Sums of squares for a spin-½ chain with XIZ, XZX and X terms

Each site n ∈ ℤ has a spin ½, with Pauli matrices Xₙ, Yₙ, Zₙ, and

H = Σₙ [−XₙZₙ₊₂ − XₙZₙ₊₁Xₙ₊₂ − 0.75 Xₙ].

Bound the ground-state energy per site, e, by writing H as a constant plus squares.

Bounds are rounded outwards (lower ones down, upper ones up), but values after ≈ are rounded to the nearest. Gaps come from the printed numbers.

Term by term, e ≥ −2.75. Anticommuting terms do better, with a term shared among its translates where that helps: (−X₁Z₂X₃ − 0.75X₂)² = 1.5625 and (−0.5X₁Z₃ − 0.5X₃Z₅)² = 0.5, so e ≥ −1.25 − √0.5 ≥ −1.958.

A square A†A has a nonnegative mean, and a Pauli string's lies in [−1, 1]. Write ≃ for equality once summed over translates.
A = 6 − 2X₂ − Z₂ + iY₄ − 3X₂Z₄ − 3X₁Z₂X₃ has A†A = 60 − 24X₂ − 12Z₂ + 12Z₄ + 6X₁X₃ − 6X₂X₄ − 36X₂Z₄ − 36X₁Z₂X₃ ≃ 60 − 24X₁ − 36X₁Z₃ − 36X₁Z₂X₃.
The summand of H is then ≃ (1/36) A†A − 5/3 − (1/12) X₁, so e ≥ −5/3 − 1/12 = −7/4 ≈ −1.7500.

A better choice:
B = 8 − 4X₁Z₃ − 4X₃Z₅ − 5X₃Z₄X₅ has B†B = 121 − 64X₁Z₃ − 64X₃Z₅ − 80X₃Z₄X₅ ≃ 121 − 128X₁Z₃ − 80X₁Z₂X₃.
C = 10 − 5X₂ − 2Z₂ + 2iY₄ − 4X₂Z₄ − 5X₁Z₂X₃ has C†C = 174 − 100X₂ − 40Z₂ + 40Z₄ + 20X₁X₃ − 16X₂X₄ − 80X₂Z₄ − 100X₁Z₂X₃ ≃ 174 − 100X₁ + 4X₁X₃ − 80X₁Z₃ − 100X₁Z₂X₃.
The summand of H is then ≃ 0.0031 B†B + 0.0075 C†C − 1.6801 − 0.03 X₁X₃ − 0.0032 X₁Z₃ − 0.002 X₁Z₂X₃, so e ≥ −1.6801 − 0.03 − 0.0032 − 0.002 = −1.7153.

Matrix-product states of bond dimension χ give e ≤ −1.562 (χ = 2), −1.5773 (χ = 4) and −1.5774 (χ = 8 to 32). From its unrounded means, the best has ⟨B†B⟩ = 20.3 and ⟨C†C⟩ = 7.9. With their weights these contribute 0.063 + 0.059 = 0.122 to its excess of about 0.138 over −1.7153, and the leftover strings the rest. The best product state found has −1.4697, which puts the correlation energy at about 0.1077. Gaps to −1.5774 below are fractions of that.

A semidefinite program finds the best squares built from all strings, of limited length, in a window of sites, with leftover terms of H bounded by their size:

most factors | most sites spanned | window | strings | e ≥ | gap | time
1 | 1 | 4 | 13 | −2.25001 | 625% | 0.01 s
1 | 1 | 12 | 37 | −2.209 | 586% | 0.02 s
2 | 2 | 4 | 40 | −1.629 | 48% | 0.02 s
2 | 2 | 10 | 112 | −1.601 | 22% | 0.3 s
2 | 3 | 6 | 100 | −1.5859 | 7.9% | 0.2 s
3 | 3 | 4 | 112 | −1.603 | 24% | 0.1 s
3 | 3 | 6 | 208 | −1.5841 | 6.2% | 2 s
2 | 3 | 10 | 184 | −1.5812 | 3.5% | 2 s

So −1.5812 ≤ e ≤ −1.5774. The lower bound comes from the row (2, 3, 10), by a separate certificate that is not printed. The row (2, 3, 6) falls from −1.5859 to −1.590 when the squares may not use XₙYₙ₊₂ anywhere, −1.590 without Zₙ, −1.589 without Xₙ, −1.589 without ZₙXₙ₊₁, −1.5870 without XₙYₙ₊₁, −1.5868 without YₙXₙ₊₁, −1.5867 without XₙXₙ₊₂ and −1.5866 without XₙZₙ₊₁. Other strings, which it uses no more than these, were not tested.

uncertified mean | best row's optimum | trial state
XₙZₙ₊₂ | 0.437 | 0.432
XₙZₙ₊₁Xₙ₊₂ | 0.575 | 0.567
Xₙ | 0.759 | 0.771
XₙXₙ₊₂ | 0.561 | 0.576